Two spinless fermions on a ring with a barrier

Two spinless fermions (ħ = m = 1) move in the continuum on a ring of circumference 8, with −4 ≤ x ≤ 4, in the potential v(x) = 0.5χ[−0.5, 0.5], where χ is 1 on its interval and 0 elsewhere. They have the softened dipolar repulsion w(r) = 2/(r² + 1)^(3/2) along the chord r = (8/π)|sin(πΔx/8)|. E is the lowest level without flux. What does a flux Φ of half a quantum do?

Bounds, including those on w and one-particle levels, are rounded outwards (lower ones down, upper ones up). Tabulated gaps come from the printed numbers.

The lowest one-particle levels are:
Φ | orbital | free wavenumber | energy to first order in v | certified at least
0 | 1 | 0 | 0 + 0.063 | 0.039
0 | 2, 3 | ±(1/4)π | 0.308 + 0.063 ± 0.056 | 0.314, 0.423
0 | 4, 5 | ±(1/2)π | 1.234 + 0.063 ± 0.040 | 1.255, 1.345
½ | 1, 2 | ±(1/8)π | 0.077 + 0.062 ± 0.061 | 0.078, 0.172
½ | 3, 4 | ±(3/8)π | 0.694 + 0.063 ± 0.049 | 0.706, 0.811
Dropping w gives E ≥ 0.039 + 0.314 = 0.353, and w ≥ w(8/π) ≥ 0.097 raises that to 0.450.

A preliminary trial state gives E ≤ 0.53. Bazley's inequality w ≥ P[P(w + c)⁻¹P]⁻¹P − c holds for any projection P and shift c > 0. If P keeps the orbital products with energy under the cutoff 0.53 + c, all others stay at or above 0.53, and a finite matrix gives the bound. For the orbitals (1,2) alone, ⟨w⟩ ≈ 0.535 − 0.349 ≈ 0.186 would become 1/2.844 − 0.2 ≈ 0.152 at c = 0.2. The cutoff 0.73 keeps (1,2) and (1,3), where 1/(w + 0.2) ≈ [[2.844, 0], [0, 2.773]]. From unrounded entries and orbital energies, H becomes [[0.5056, 0], [0, 0.6244]], which gives 0.505. The best trial state's main configurations in the first eight orbitals have these uncertified weights.
orbitals | energy | in that matrix's lowest state | in the best trial state
(1,2) | 0.039 + 0.314 = 0.353 | 1.0000 | 0.9871
(2,3) | 0.314 + 0.423 = 0.737 | left out | 0.0055
(2,5) | 0.314 + 1.345 = 1.659 | left out | 0.0034
(3,4) | 0.423 + 1.255 = 1.678 | left out | 0.0034
(1,4) | 0.039 + 1.255 = 1.294 | left out | 0.0004
all others | – | under 0.0005 | 0.0002

Rayleigh–Ritz gives upper bounds, and gaps are relative to w's effect, 0.171.
c | cutoff | states | lower | upper | gap | time
0.2 | 0.73 | 2 | 0.505 | 0.541 | 21% | 40 ms
1 | 1.53 | 5 | 0.521 | 0.537 | 9.4% | 40 ms
3 | 3.53 | 16 | 0.5236 | 0.5249 | 0.76% | 50 ms
10 | 10.53 | 46 | 0.523953 | 0.523975 | 0.013% | 50 ms
30 | 30.53 | 145 | 0.5239581 | 0.5239601 | 0.0012% | 50 ms
At the fixed cutoff 10.53, c = 0.5 gives 0.5238138, c = 5 gives 0.5239378, c = 10 gives 0.5239536 and c = 11 gives only the omitted states' 10.53 − 11 = −0.47. Altogether 0.5239581 ≤ E ≤ 0.5239601. Even without w, the enclosures of the orbital energies would leave a gap of 1.6×10⁻⁶.

The same method encloses the other state.
state | bound without w | main orbitals and weight | lower | upper | minus E
lowest level at Φ = ½ | 0.250 | (1,2), 99% | 0.4246812 | 0.4246843 | [−0.0992789, −0.0992738]
The flux lowers the ground state by between 0.0992738 and 0.0992789.

Other repulsions give:
w | ground state at Φ = 0 | at Φ = ½ | shift
0.2/(r² + 1)^(3/2) | [0.37244, 0.37245] | [0.27005, 0.27006] | [−0.10240, −0.10238]
0.5/(r² + 1)^(3/2) | [0.39934, 0.39936] | [0.29751, 0.29752] | [−0.10185, −0.10182]
1/(r² + 1)^(3/2) | [0.44251, 0.44252] | [0.34157, 0.34159] | [−0.10095, −0.10092]
3/(r² + 1)^(3/2) | [0.60069, 0.60070] | [0.50282, 0.50284] | [−0.09788, −0.09785]